Moment hierarchy for the transverse-field Ising ferromagnet on a modulated square lattice, J = (−0.3, −1, −0.4), h = 1.5

Spins 1/2 with Pauli matrices X, Y, Z sit on an infinite square lattice with a periodic pattern of couplings. Its 2D cell has six sites (A1, A2, B, C1, C2, D), and B(−1,0) is B shifted by (−1,0) cells. Each cell's twelve bonds form three symmetry classes:
class 1, J₁ = −0.3: A1–B, A1–B(−1,0), A2–B, A2–B(1,0) (making one-dimensional strands)
class 2, J₂ = −1: A1–C1, A1–C1(−1,0), A2–C2, A2–C2(1,0) (making chains)
class 3, J₃ = −0.4: C1–D(0,−1), C1–D(−1,−1), C2–D, C2–D(−1,0) (making one-dimensional strands)
H = Σ J ZᵢZⱼ − h Σ Xᵢ counts each bond once, with h = 1.5. Bound the ground-state energy per site, e.

Bounds and proved ranges are rounded outwards (lower ends down, upper ends up). Gaps and percentages come from the printed numbers.

Let z₁, z₂, z₃ be the means of ⟨ZZ⟩ over each class and x(A), x(B), x(C), x(D) those of ⟨X⟩ over each letter's sites. Then e = −0.2 z₁ − (2/3)z₂ − (4/15)z₃ − 0.5 x(A) − 0.25 x(B) − 0.5 x(C) − 0.25 x(D). Squares give a first bound. Products are symmetrized, so that anticommuting strings cancel, and a string outside H is bounded by ±1.
Call A1 site 0 and B, B(−1,0), C1, C1(−1,0) sites 1 to 4, with T₁ = Z₀Z₁+Z₀Z₂, T₂ = Z₀Z₃+Z₀Z₄ and T₃ = X₀. For V = −1.25 + 0.01 T₁ + 0.37 T₂ + T₃,
  0 ≤ V² = 1.5625 − 0.025 T₁ − 0.925 T₂ − 2.5 T₃ + 0.0001 T₁² + 0.0074 T₁T₂ + 0.02 T₁T₃ + 0.1369 T₂² + 0.74 T₂T₃ + T₃².
On average T₁ = 2z₁, T₂ = 2z₂, T₃ = x(A), T₁² ≤ 4, T₁T₂ ≤ 4, T₁T₃ = 0, T₂² ≤ 4, T₂T₃ = 0 and T₃² = 1, so −0.05 z₁ − 1.85 z₂ − 2.5 x(A) ≥ −3.1401.
Call B site 0 and A1, A2, A1(1,0), A2(−1,0) sites 1 to 4, with T₁ = Z₀Z₁+Z₀Z₂+Z₀Z₃+Z₀Z₄ and T₂ = X₀. For V = −1.25 + 0.19 T₁ + T₂,
  0 ≤ V² = 1.5625 − 0.475 T₁ − 2.5 T₂ + 0.0361 T₁² + 0.38 T₁T₂ + T₂².
On average T₁ = 4z₁, T₂ = x(B), T₁² ≤ 16, T₁T₂ = 0 and T₂² = 1, so −1.9 z₁ − 2.5 x(B) ≥ −3.1401.
Call C1 site 0 and A1, A1(1,0), D(0,−1), D(−1,−1) sites 1 to 4, with T₁ = Z₀Z₁+Z₀Z₂, T₂ = Z₀Z₃+Z₀Z₄ and T₃ = X₀. For V = −1.25 + 0.3 T₁ + 0.08 T₂ + T₃,
  0 ≤ V² = 1.5625 − 0.75 T₁ − 0.2 T₂ − 2.5 T₃ + 0.09 T₁² + 0.048 T₁T₂ + 0.6 T₁T₃ + 0.0064 T₂² + 0.16 T₂T₃ + T₃².
On average T₁ = 2z₂, T₂ = 2z₃, T₃ = x(C), T₁² ≤ 4, T₁T₂ ≤ 4, T₁T₃ = 0, T₂² ≤ 4, T₂T₃ = 0 and T₃² = 1, so −1.5 z₂ − 0.4 z₃ − 2.5 x(C) ≥ −3.1401.
Call D site 0 and C2, C1(0,1), C2(1,0), C1(1,1) sites 1 to 4, with T₁ = Z₀Z₁+Z₀Z₂+Z₀Z₃+Z₀Z₄ and T₂ = X₀. For V = −1.25 + 0.19 T₁ + T₂,
  0 ≤ V² = 1.5625 − 0.475 T₁ − 2.5 T₂ + 0.0361 T₁² + 0.38 T₁T₂ + T₂².
On average T₁ = 4z₃, T₂ = x(D), T₁² ≤ 16, T₁T₂ = 0 and T₂² = 1, so −1.9 z₃ − 2.5 x(D) ≥ −3.1401.
Multiplying by 0.2, 0.1, 0.1978 and 0.09871 and adding gives e ≥ −1.87311 + R, with the remainder R = 0.00004 z₂ + 0.000003 z₃ − 0.0055 x(C) − 0.00323 x(D) (rounded away from zero). Since z₂ ≥ −1, z₃ ≥ −1, x(C) ≤ 1 and x(D) ≤ 1, R ≥ −0.00878. So e ≥ −1.8819.

Any state bounds e from above. These repeat a unit along the given cell vectors, perhaps with commuting or disjoint gates on top, so that interval arithmetic can evaluate them on the infinite lattice.
optimized unit | repeated by | e ≤
six unentangled spins | (1,0) (0,1) | −1.6525
six spins with 12 commuting gates exp(−iθSᶻSᶻ), one a bond, in local axes | (1,0) (0,1) | −1.6714
one 14-site and one 10-site cluster | (4,0) (1,1) | −1.6684
two 12-site clusters joined by six 4-site gates | (2,1) (2,−1) | −1.6741

The matrix ⟨P†Q⟩ over any list of operators is positive semidefinite in every state. A ground state averaged over symmetries keeps its energy, so entries can be equated under translations and 4 point operations, and many vanish or coincide by spin symmetries and time reversal. Optimizing over the remaining entries, or moments, is a semidefinite program, whose dual certificate is verified in interval arithmetic. Lists are centred on A1, B, C1 and D, with 1 included, and reach is the sum of an operator's sites' distances from the centre, in bonds. For example, with A1, B, C1, B(−1,0) as sites 0 to 3, the matrix's real part includes
P \ Q | Z₀ | Z₁ | Z₂ | Z₃ | iY₀
Z₀ | 1 | z₁ | z₂ | z₁ | x(A)
Z₁ | z₁ | 1 | ⟨Z₁Z₂⟩ | ⟨Z₁Z₃⟩ | 0
Z₂ | z₂ | ⟨Z₁Z₂⟩ | 1 | ⟨Z₂Z₃⟩ | 0
Z₃ | z₁ | ⟨Z₁Z₃⟩ | ⟨Z₂Z₃⟩ | 1 | 0
iY₀ | x(A) | 0 | 0 | 0 | 1

rung | operators added (how many at each centre) | moments | e ≥ | relative gap to −1.6741 | seconds
1 | X, Y, Z to reach 1 (15+15+15+15); H's own bond strings to reach 1 (4+4+4+4) | 67 | −1.7536 | 4.7% | <0.1
2 | X, Y, Z to reach 3 (75+75+75+75); H's own bond strings to reach 5 (36+36+36+36) | 667 | −1.7057 | 1.9% | 0.5
3 | other Pauli strings on bonds to reach 1 (32+32+32+32) | 1399 | −1.6908 | 1.0% | 2
4 | X, Y, Z to reach 5 (183+183+183+183); other Pauli strings on bonds to reach 3 (128+128+128+128) | 4353 | −1.6839 | 0.59% | 29

Starting from rung 3's −1.6908, each group of operators is either dropped or extended by one shell, and the extensions' gains were used to choose rung 4:
operators | e ≥ if dropped | next reach (how many) | moments | e ≥ if extended
X, Y, Z | −1.7292 | 4 (123+123+123+123) | 1972 | −1.6883
H's own bond strings | −1.6908 | 7 (64+64+64+64) | 1843 | −1.6906
other Pauli strings on bonds | −1.7057 | 3 (128+128+128+128) | 2937 | −1.6869
Dropping X, Y, Z costs most, 0.0384 or 230% of that rung's gap. Of the extensions that were run, that of other Pauli strings on bonds gains most, 0.0039 or 23% of that rung's gap.

Rung 4 raises the −1.8819 worked out above to −1.6839, with a separate certificate that isn't printed. So −1.6839 ≤ e ≤ −1.6741, which is 0.0216 to 0.0314 below the unentangled state's −1.6525. Quantum Monte Carlo on 1056 sites at temperature 1/10 gives an uncertified −1.6763 ± 0.0005. Minimizing and maximizing a mean under rung 3 and e ≤ −1.6741 bounds it too.
symmetry-averaged mean | rung 4, uncertified | best trial state | proved range
z₁ | 0.348 | 0.357 | 0.099 to 0.596
z₂ | 0.571 | 0.582 | 0.385 to 0.736
z₃ | 0.439 | 0.453 | not run
x(A) | 0.703 | 0.686 | not run
x(B) | 0.883 | 0.876 | not run
x(C) | 0.681 | 0.662 | not run
x(D) | 0.814 | 0.802 | 0.584 to 0.960
ZZ on A1–A1(1,0) (2 steps) | 0.487 | not run | 0.207 to 0.736
ZZ on A1–A2(−1,0) (2 steps) | 0.436 | not run | −0.122 to 0.731
ZZ on A1–C2 (3 steps) | 0.442 | not run | −0.143 to 0.700
ZZ on A1–B(1,0) (3 steps) | 0.301 | not run | not run
ZZ on A1–D(−1,0) (4 steps) | 0.357 | not run | not run

At other values of h, rung 3 and a state with commuting gates, its repeating unit and angles chosen afresh for each row, give these bounds, beside some of the rung's uncertified means:
h | e ≥ | e ≤ | relative gap | x(A) | x(B) | x(C) | x(D) | ZZ on A1–A1(1,0)
0 | −1.1334 | −1.1333 | 0.0088% | 0.00 | 0.00 | 0.00 | 0.00 | 1.00
0.5 | −1.1947 | −1.1942 | 0.042% | 0.20 | 0.39 | 0.19 | 0.31 | 0.96
1 | −1.3801 | −1.3742 | 0.43% | 0.44 | 0.69 | 0.42 | 0.58 | 0.81
2 | −2.1151 | −2.0981 | 0.81% | 0.90 | 0.98 | 0.90 | 0.96 | 0.16
2.5 | −2.5877 | −2.5801 | 0.29% | 0.95 | 0.99 | 0.95 | 0.98 | 0.08
3.5 | −3.5609 | −3.5583 | 0.073% | 0.98 | 1.00 | 0.97 | 0.99 | 0.04